An electron and a repulsive charge in a hard sphere with an electric field and a magnetic field

In atomic units and without spin, H = ½(p + A)² + 1/r + 6z, with A = 2(−y, x, 0), in the continuum ball r < 1, with ψ = 0 at its wall. Enclose E, the lowest level with L_z = −2. Levels are counted within that sector.

Bounds are rounded outwards (lower ones and floors down, upper ones up). Gaps come from the printed numbers.

Split off U = 6z + 2(x² + y²), which is at least −6 in the ball. The rest, including 2L_z, separates, and local energies bound its first levels:
level | orbital | at least | with U = −6
1 | 3d | 14.23 | 8.23
2 | 4f | 21.92 | 15.92
3 | 5g | 30.91 | 24.91

Try f = r²(1 − r)Y(2, −2), where Y(ℓ, m) are normalized spherical harmonics with Condon–Shortley signs.
  zY(2, −2) = r[(√7/7)Y(3, −2)], and ⟨r⟩ = 7/10.
  (x² + y²)Y(2, −2) = r²[(6/7)Y(2, −2) − (2√3/21)Y(4, −2)], and ⟨r²⟩ = 28/55.
With ⟨½p²⟩ = 18 and ⟨1/r⟩ = 3/2, E ≤ 18 + 1.5 − 4 + 48/55 ≤ 16.38, and the variance is 133.3. Temple's bound E ≥ ⟨H⟩ − variance/(ρ − ⟨H⟩) needs a floor ρ under level 2 but above ⟨H⟩, and 15.92 is too low.

To raise it, replace U by sU − 6(1 − s), so that every level rises with s. A floor ρ for one level then stays valid at larger s. There, each negative root of (H − ρ)v = μ(H − ρ)²v in a basis gives a floor ρ + 1/μ for one of the levels below (Lehmann). With 105 polynomials, and each s chosen beforehand from their Ritz values:
s | floor used | new floors, from level 1 | seconds, given the matrices
1 | 24.91 for level 3 | 14.69, 22.48 | 0.006
With ρ = 22.48 as the floor for level 2, the single function f gives E ≥ 16.373 − 133.3/6.107 ≥ −6. Four orthogonal functions, each normalized, do better:
function | row of H | row of H² | coefficient
r²(1 − r)Y(2, −2) | 16.3727, 6.4677, 1.6181, 0 | 401.331, 782.689, 71.865, 32.318 | 50
r²(1 − r)(r − 7/10)Y(2, −2) | 6.4677, 46.7974, 0.5855, 1.4064 | 782.689, 3856.679, 70.199, 181.345 | −11
r³(1 − r)Y(3, −2) | 1.6181, 0.5855, 25.6442, 11.4177 | 71.865, 70.199, 1040.580, 2021.246 | −3
r³(1 − r)(r − 3/4)Y(3, −2) | 0, 1.4064, 11.4177, 65.4583 | 32.318, 181.345, 2021.246, 8357.044 | 1
That mixture has ⟨H⟩ ≈ 39229.7875/2631 ≈ 14.9106, ⟨H²⟩ ≈ 596938.391/2631 ≈ 226.887 and variance 4.56, so 14.30 ≤ E ≤ 14.92.

Lehmann's lower bound is Temple's for the best mixture. Here it and Ritz's upper bound use polynomials in r, x, y and z that vanish at the wall, and Δ ≈ 7.80 is the distance to level 2.
degree | functions | Lehmann from 15.92 | Lehmann from 22.48 | Ritz | gap/Δ | seconds, given the matrices
3 | 1 | no bound | −6 | 17 | 2.9 | 0.004
4 | 3 | 9.4 | 14.32 | 14.86 | 0.069 | 0.005
5 | 6 | 13.4 | 14.52 | 14.71 | 0.024 | 0.003
6 | 10 | 14.596 | 14.6880 | 14.6918 | 4.9e-4 | 0.004
7 | 15 | 14.6830 | 14.68989 | 14.69090 | 1.3e-4 | 0.003
9 | 28 | 14.690831 | 14.6908455 | 14.6908481 | 3.3e-7 | 0.004

The best function has ⟨z⟩ ≈ −0.0992 (f has 0) and ⟨x² + y²⟩ ≈ 0.372 (f has 0.436), and its largest weights are 0.9614 on Y(2, −2), 0.0376 on Y(3, −2), 9.4e-4 on Y(4, −2), 1.4e-5 on Y(5, −2) and 1.6e-7 on Y(6, −2) (uncertified).

Scaling the applied fields:
factor | steps in s | level 2's floor before | after | lower | upper
0.1 | 0 | 24.92 | 24.92 | 17.8395 | 17.8396
0.3 | 1 | 22.92 | 24.77 | 17.0767 | 17.0768
0.7 | 1 | 18.92 | 23.40 | 15.6607 | 15.6608
1 | 1 | 15.92 | 22.48 | 14.6908 | 14.6909
1.3 | 1 | 12.92 | 21.24 | 13.7941 | 13.7942